Temple and Schur bounds for Ni₃ as a triangle

All 3 sites are Ni²⁺ (s = 1). H = Σ J Sᵢ·Sⱼ over 3 bonds (model values, cm⁻¹):
J = 10 on 2–3
J = 8 on 1–2
J = 6 on 1–3
Bound E(S), the lowest energy of total spin S, and find the ground state's spin.

Bounds are rounded outwards (lower ones down, upper ones up), and the squared elements w and the terms of Schur's sum are rounded up. Errors and differences come from the printed numbers.

With S(…) summing spins, H is H₀ = 6 S₁·S₃ + 8 S(1,3)·S₂ plus V = 2 S₂·S₃. If S(1,3) has spin a, H₀ has Kambe's levels ε = −a(a+1) + 4 S(S+1) − 20. Also 2 S₂·S₃ ≥ −2×1×(1 + 1) = −4.

By Weyl, a sector's nth level is at least its nth ε − 4; ρ is this bound for n = 2. Its first Kambe state has ⟨H⟩ = η ≥ E, where each bond of V adds J × projection factors × the dot product of the groups it joins. V's squared elements w to other states follow from 6j symbols, and only nonzero ones are listed. Temple gives E ≥ η − Σw/(ρ − η) if η < ρ. The Schur complement gives E ≥ L if L < ρ and Σ w/(ε − 4 − L) ≤ η − L.

S = 1, 3 multiplets: a = 2 at ε = −18, 1 at −14, 0 at −12.
  η = −18 + 2×(1/2)×(−3) = −21, and ρ = −18.
  To a = 1 at −14: w = 2²×5/12 < 1.667
  Temple: E ≥ −21 − 1.667/3 ≥ −21.556.
  Schur: L = −21.48 works, as 1.667/3.48 ≤ 0.4791 ≤ 0.48.

S = 0, 1 multiplet: a = 1 at ε = −22.
  η = −22 + 2×(1/2)×(−2) = −24, which is E.

Diagonalization certifies −21.2916 ≤ E(1) ≤ −21.2915. Errors from that upper end, relative to η − E ≈ −21 + 21.2915 = 0.2915, with Schur and Ritz keeping the lowest Kambe states exactly:
  Weyl: ≥ −22 (243%)
  Temple: ≥ −21.556 (91%)
  1 state: ≥ −21.48 (65%), ≤ −21 (100%)
  2 states: ≥ −21.314 (7.7%), ≤ −21.265 (9.1%)
Second-order perturbation theory, −21 − 1.667/4 ≈ −21.417, is too low by 43% of η − E.

For other spins Weyl gives E(2) ≥ −6 from a = 2, E(3) ≥ 18 from a = 2. So S = 0 is lowest, by between −21.2916 + 24 = 2.7084 and −21.2915 + 24 = 2.7085 cm⁻¹.